Bounds on the magnetization of the Kondo–Heisenberg model on the dimerized chain at n = 3/8

Spin-½ electrons move on an infinite one-dimensional lattice with sites A and B in each cell. Each site i also has a localized spin ½, labelled i′. Each cell's bonds, with the far end's cell offset in brackets, are of two types:
  α (strong): A–B, with t = 1, J′ = 1
  β (weak): B–A(1), with t = 0.7, J′ = 0.49
Each site has two bonds.

  H = Σ_bonds [−t T_ij + J′ S_i′·S_j′] + Σ_sites J_K S_i·S_i′,

with T_ij = Σ_σ (c†_iσ c_jσ + h.c.), n_i = n_i↑ + n_i↓ and S_i the spin at i. Here J_K = −2. There are n = 3/8 electrons per site, or 3/4 per cell. Let m be twice the total Sᶻ per site, and e(m) the lowest energy per site at that m. How large can m be in a ground state, with and without a field term −b m?

Bounds are rounded outwards (lower ones down, upper ones up), the lines' intercepts down and trial values Φ up. Percentages come from the printed numbers, and the percentage of saturation is rounded up.

Lower bounds come from Anderson's argument. In a symmetry-averaged state equivalent terms have equal means, so one cell of H − μ Σ n_i − 2bSᶻ has the same mean as any cluster operator h with the same total coefficient for each type of term. That mean is at least the lowest level of h over all particle numbers. All sites are equivalent. The coefficients are optimized on the sites A0 B0 A1, and then on A0 B0 A1 B1, there with T_ij and S_i·S_j allowed on further pairs, in 0.7 s a point. Sites are named by position, so B1 is site B of cell 1. Upper bounds are from matrix-product states of bond dimension up to 56. The gap between the two is given relative to the energy 0.857 that the lowest trial state gains over uncorrelated sites, filled at random so as to minimize just the on-site terms. These have energy −0.188.

At m = 1/8, with sites numbered from 1 as listed, the coefficients on three sites, at μ = −1.81 and b = 0, round to
  h = −T_12 − 0.7 T_23 − 1.45 S_1·S_1′ − 2.45 S_2·S_2′ − 0.1 S_3·S_3′ + S_1′·S_2′ + 0.49 S_2′·S_3′ + 1.1 n_1 + 1.86 n_2 + 0.66 n_3 − 0.01 Sᶻ_1 + 0.01 Sᶻ_2 − 0.01 Sᶻ_1′ + 0.01 Sᶻ_3′.
With 0, 1, 2, … electrons the lowest levels are about −0.809, −0.853, −0.853, −0.11, 0.78, 3.38, 6.43. The proved minimum gives e ≥ [−0.8530 − 1.81 × 0.75]/2 ≥ −1.106. A separate certificate, not shown, has less rounded coefficients, and its own minimum over all particle numbers gives −1.104.

At m = 9/8, the coefficients on three sites, at μ = −1.46 and b = 0.62, round to
  h = −T_12 − 0.7 T_23 − 0.98 S_1·S_1′ − 2.37 S_2·S_2′ − 0.65 S_3·S_3′ + S_1′·S_2′ + 0.49 S_2′·S_3′ + 0.48 n_1 + 2.24 n_2 + 0.2 n_3 − 0.14 Sᶻ_1 − 2.09 Sᶻ_2 − 0.25 Sᶻ_3 − 0.88 Sᶻ_1′ − 1.18 Sᶻ_2′ − 0.42 Sᶻ_3′.
The levels are about −1.05, −1.785, −1.786, −1.68, −1.13, 0.68, 4.79. The proved minimum gives e ≥ [−1.7863 − 1.46 × 0.75 + 0.62 × 2.25]/2 ≥ −0.744. A separate certificate with less rounded coefficients gives −0.742.

The table's other lower bounds, including all those on 4 sites, come from separate certificates that are not shown. Unless stated otherwise, what follows uses the better lower bound in each row. Full polarization is m = 11/8. Each certificate holds at every m, as a line of slope b below e(m).
m | lower bound, 3 sites | lower bound, 4 sites | upper bound | gap | the better bound's line
0 | −1.104 | −1.095 | −1.045 | 5.8% | −1.095
1/8 | −1.104 | −1.095 | −1.035 | 7.0% | −1.12 + 0.197m
3/8 | −1.096 | −1.025 | −0.964 | 7.1% | −1.139 + 0.302m
5/8 | −1.038 | −0.944 | −0.897 | 5.5% | −1.163 + 0.349m
7/8 | −0.898 | −0.844 | −0.795 | 5.7% | −1.265 + 0.481m
9/8 | −0.742 | −0.693 | −0.660 | 3.9% | −1.399 + 0.627m
11/8 | −0.586 | −0.535 | −0.506 | 3.4% | –
At full polarization any large enough b will do, so no line is listed.

Without a field, no line may lie above a trial energy at the ground state's m. Here the state with m = 0 reaches −1.045, so m ≤ (−1.045 + 1.139)/0.302 ≤ 0.32. That is 24% of saturation at most. By convexity and spin reversal e(0) is the minimum, so full polarization costs at least −0.535 + 1.045 = 0.51 and at most −0.506 + 1.095 = 0.589 per site. To beat the state with m = 7/8, saturation needs b ≥ (−0.535 + 0.795)/0.5 ≥ 0.520.

In a field, m minimizes e − bm. A line a + sm and a trial value Φ of e − bm then require a + (s − b)m ≤ Φ.
  At b = 0.1 the state with m = 1/8 reaches −1.047, so m ≤ (−1.047 + 1.139)/(0.302 − 0.1) ≤ 0.46.
  At b = 0.3 the state with m = 5/8 reaches −1.084, so m ≤ (−1.084 + 1.399)/(0.627 − 0.3) ≤ 0.97.
  At b = 0.4 the state with m = 5/8 reaches −1.147, so m ≥ (−1.147 + 1.120)/(0.197 − 0.4) ≥ 0.13 and m ≤ (−1.147 + 1.399)/(0.627 − 0.4) ≤ 1.12.
  At b = 0.5 the state with m = 7/8 reaches −1.232, so m ≥ (−1.232 + 1.139)/(0.302 − 0.5) ≥ 0.46 and m ≤ (−1.232 + 1.399)/(0.627 − 0.5) ≤ 1.32.

Convexity also brackets the field that holds a given m between chords (lower limits under 0.01 are left out):
  m = 1/8: b ≤ (−0.897 + 1.095)/0.5 ≤ 0.40
  m = 3/8: b ≥ (−1.025 + 1.045)/0.375 ≥ 0.05 and b ≤ (−0.795 + 1.025)/0.5 ≤ 0.46
  m = 5/8: b ≥ (−0.944 + 1.035)/0.5 ≥ 0.18 and b ≤ (−0.660 + 0.944)/0.5 ≤ 0.57
  m = 7/8: b ≥ (−0.844 + 1.035)/0.75 ≥ 0.25 and b ≤ (−0.506 + 0.844)/0.5 ≤ 0.68
  m = 9/8: b ≥ (−0.693 + 0.897)/0.5 ≥ 0.40 and b ≤ (−0.506 + 0.693)/0.25 ≤ 0.75